Boundary terms in a cluster bound for the Kondo lattice model on the chain at n = 1

Spin-½ electrons move on an infinite one-dimensional lattice. Each site i also has a localized spin ½, labelled i′. The bonds are j–(j+1). Each site has two bonds.

  H = −Σ_bonds t T_ij + Σ_sites J_K S_i·S_i′,

with T_ij = Σ_σ (c†_iσ c_jσ + h.c.) and S_i the spin at i. Here t = 1 and J_K = −8. There is n = 1 electron per site, and e is the ground-state energy per site.

Take 4 consecutive sites, numbered 1 to 4. Which equalities between the means of equivalent operators raise its lower bound on e most, starting from equal weights?

Bounds are rounded outwards (lower ones down, upper ones up). Gaps and percentages come from the printed numbers.

Averaging a ground state over the lattice's symmetries keeps its energy and gives equivalent terms equal means. So if a cluster operator h has the same total coefficient, for each type of term, as one cell of H, then e = ⟨h⟩, which is at least the lowest level λ of h over all sectors of particle number and Sᶻ. Particle–hole symmetry makes a chemical potential unnecessary. A cluster's means refer to the lowest state of h, or to a mixture if there are several. The cluster has the bonds 12 23 34. Equal weights give
  h = −(1/3)(T_12 + T_23 + T_34) − 2(S_1·S_1′ + S_2·S_2′ + S_3·S_3′ + S_4·S_4′),
and e ≥ −2.6481. The largest sector has 346 states. Some of the means that should agree are (uncertified)
  S_1·S_1′ 0.209, S_2·S_2′ 0.190;
  T_12 1.207, T_23 0.754.

Upper bounds come from trial states. Uncorrelated sites, filled at random so as to minimize just the on-site terms, have energy −2. A Fermi sea among frozen local spins (hardly any net spin) gives e ≤ −2.4320. Matrix-product states of bond dimension 16, 40 and 100 give e ≤ −2.4840, −2.4872 and −2.4877. A gap is the distance from a lower bound to −2.4877, relative to the energy −2 + 2.4877 = 0.4877 gained over the uncorrelated sites.

If operators F and G are equivalent in the lattice, a multiple of F − G may be added to h, and the best one forces ⟨F⟩ = ⟨G⟩. Below, operators are averaged over the permutations generated by (1 4)(2 3). We write q_i = n_i − 1, X_ij = Σ_σ (c†_iσ c_jσ + h.c.)(n_i,−σ − ½), Y_ij = Σ_σ (c†_iσ c_jσ + h.c.)(n_i,−σ − n_j,−σ)² and S_ij = ½ c†_i σ c_j + h.c. (σ being the Pauli matrices). For the five types of operator whose means disagree most, among simple ones on up to three orbitals, imposing just the most violated relation gives
  Y_12 − Y_23, with mean 0.532: e ≥ −2.6297;
  T_12 − T_23, with mean 0.453: e ≥ −2.6326;
  S_2′·S_3′ − S_1′·S_2′, with mean 0.262: e ≥ −2.6393;
  S_2·S_3 − S_1·S_2, with mean 0.202: e ≥ −2.6258;
  S_2·S_3′ − S_1·S_2′, with mean 0.195: e ≥ −2.6287.
Each step below makes such trials and keeps the best, reoptimizing all coefficients.
step | F | G | ⟨F⟩, ⟨G⟩ before | both after | lower bound | its rise as a share of the starting gap
1 | S_2·S_3 | S_1·S_2 | −0.168, −0.370 | −0.287 | −2.6258 | 14%
2 | q_2² | q_1² | 0.229, 0.136 | 0.196 | −2.5814 | 28%
3 | Y_12 | Y_23 | 1.032, 0.628 | 0.845 | −2.5517 | 19%
4 | q_1² S_1′·S_2 | q_2² S_1·S_2′ | −0.003, −0.030 | −0.026 | −2.5461 | 3.5%
5 | S_2·S_3′ | S_1·S_2′ | −0.274, −0.296 | −0.284 | −2.5456 | 0.3%
6 | S_2′·S_24 | S_1′·S_13 | −0.0002, −0.004 | −0.001 | −2.5448 | 0.5%
7 | X_24 | X_13 | 0.002, −0.002 | −0.0001 | −2.5445 | 0.2%
8 | q_2² S_3′·S_4 | q_1² S_2′·S_3 | −0.053, −0.056 | −0.055 | −2.5443 | 0.1%
9 | S_2′·S_3′ | S_1′·S_2′ | −0.402, −0.411 | −0.407 | −2.5442 | 0.1%

Steps 1, 2, 3, 4, 5, 6, 7, 8 and 9 bring in operators that h did not contain. Rounded to three decimals, the final certificate adds to h
  −0.101(S_2·S_3 − S_1·S_2) + 0.813(q_2² − q_1²) + 0.156(Y_12 − Y_23) + 0.42(q_1² S_1′·S_2 − q_2² S_1·S_2′) + 0.18(S_2·S_3′ − S_1·S_2′) + 0.684(S_2′·S_24 − S_1′·S_13) + 0.16(X_24 − X_13) + 0.178(q_2² S_3′·S_4 − q_1² S_2′·S_3) + 0.028(S_2′·S_3′ − S_1′·S_2′).
With 0, 1, 2, … electrons the lowest levels are about −0.02, −1.34, −2.36, −2.46, −2.544, −2.46, −2.36, −1.34, −0.02. The proved minimum gives e ≥ −2.5442.

Optimizing the weights of H's terms imposes 2 relations and gives −2.5513. Whole families (on any orbitals, primed or not), with P_ij = c†_i↑ c†_i↓ c_j↓ c_j↑ + h.c., add to that:
family | more relations | lower bound | share of that gap closed
+ S_i·S_j | 5 | −2.5429 | 13%
+ q_k² S_i·S_j | 14 | −2.5443 | 11%
+ q_i² | 1 | −2.5481 | 5.0%
+ S_k·S_ij | 1 | −2.5497 | 2.5%
+ q_k² T_ij | 1 | −2.5504 | 1.4%
+ q_i² q_j² | 1 | −2.5507 | 0.9%
+ q_i q_j | 1 | −2.5512 | 0.2%
+ P_ij | 1 | −2.5512 | 0.2%
+ Y_ij | 1 | −2.5512 | 0.2%
+ X_ij | 1 | −2.5512 | 0.2%
+ the families on up to two orbitals together | 11 | −2.5426 | 14%
+ the families on up to three orbitals together | 27 | −2.5424 | 14%
The first eight families' largest mismatches at the optimized weights are S_1′·S_2′ −0.320 against S_2′·S_3′ −0.428; q_1² S_1′·S_2′ −0.047 against q_2² S_2′·S_3′ −0.097; q_2² 0.196 against q_1² 0.166; S_2′·S_24 −0.014 against S_1′·S_13 −0.029; q_2² T_34 0.179 against q_1² T_23 0.153; q_2² q_3² 0.105 against q_1² q_2² 0.100; q_1 q_2 −0.093 against q_2 q_3 −0.096; P_23 0.096 against P_12 0.093.
The last row took 0.2 s from a warm start, and the nine chosen relations reach 98% of its gain over their starting point.

The gap 0.0547 of the best bound splits among the terms of H by the difference of their uncertified means:
term | coefficient per site | mean in the bound | in the best trial state | part of the gap
S_i·S_i′ | −8 | 0.19970 | 0.20755 | −0.0628
T_ij | −1 | 0.94471 | 0.82728 | 0.1174
These approximate parts add up to 0.0546.

Result: −2.5424 ≤ e ≤ −2.4877, a gap of 11%. The lower bound comes from adding the families on up to three orbitals together, by a separate certificate that is not shown. The best mean-field energy found, −2.4320, is too high by 0.0557 to 0.1104.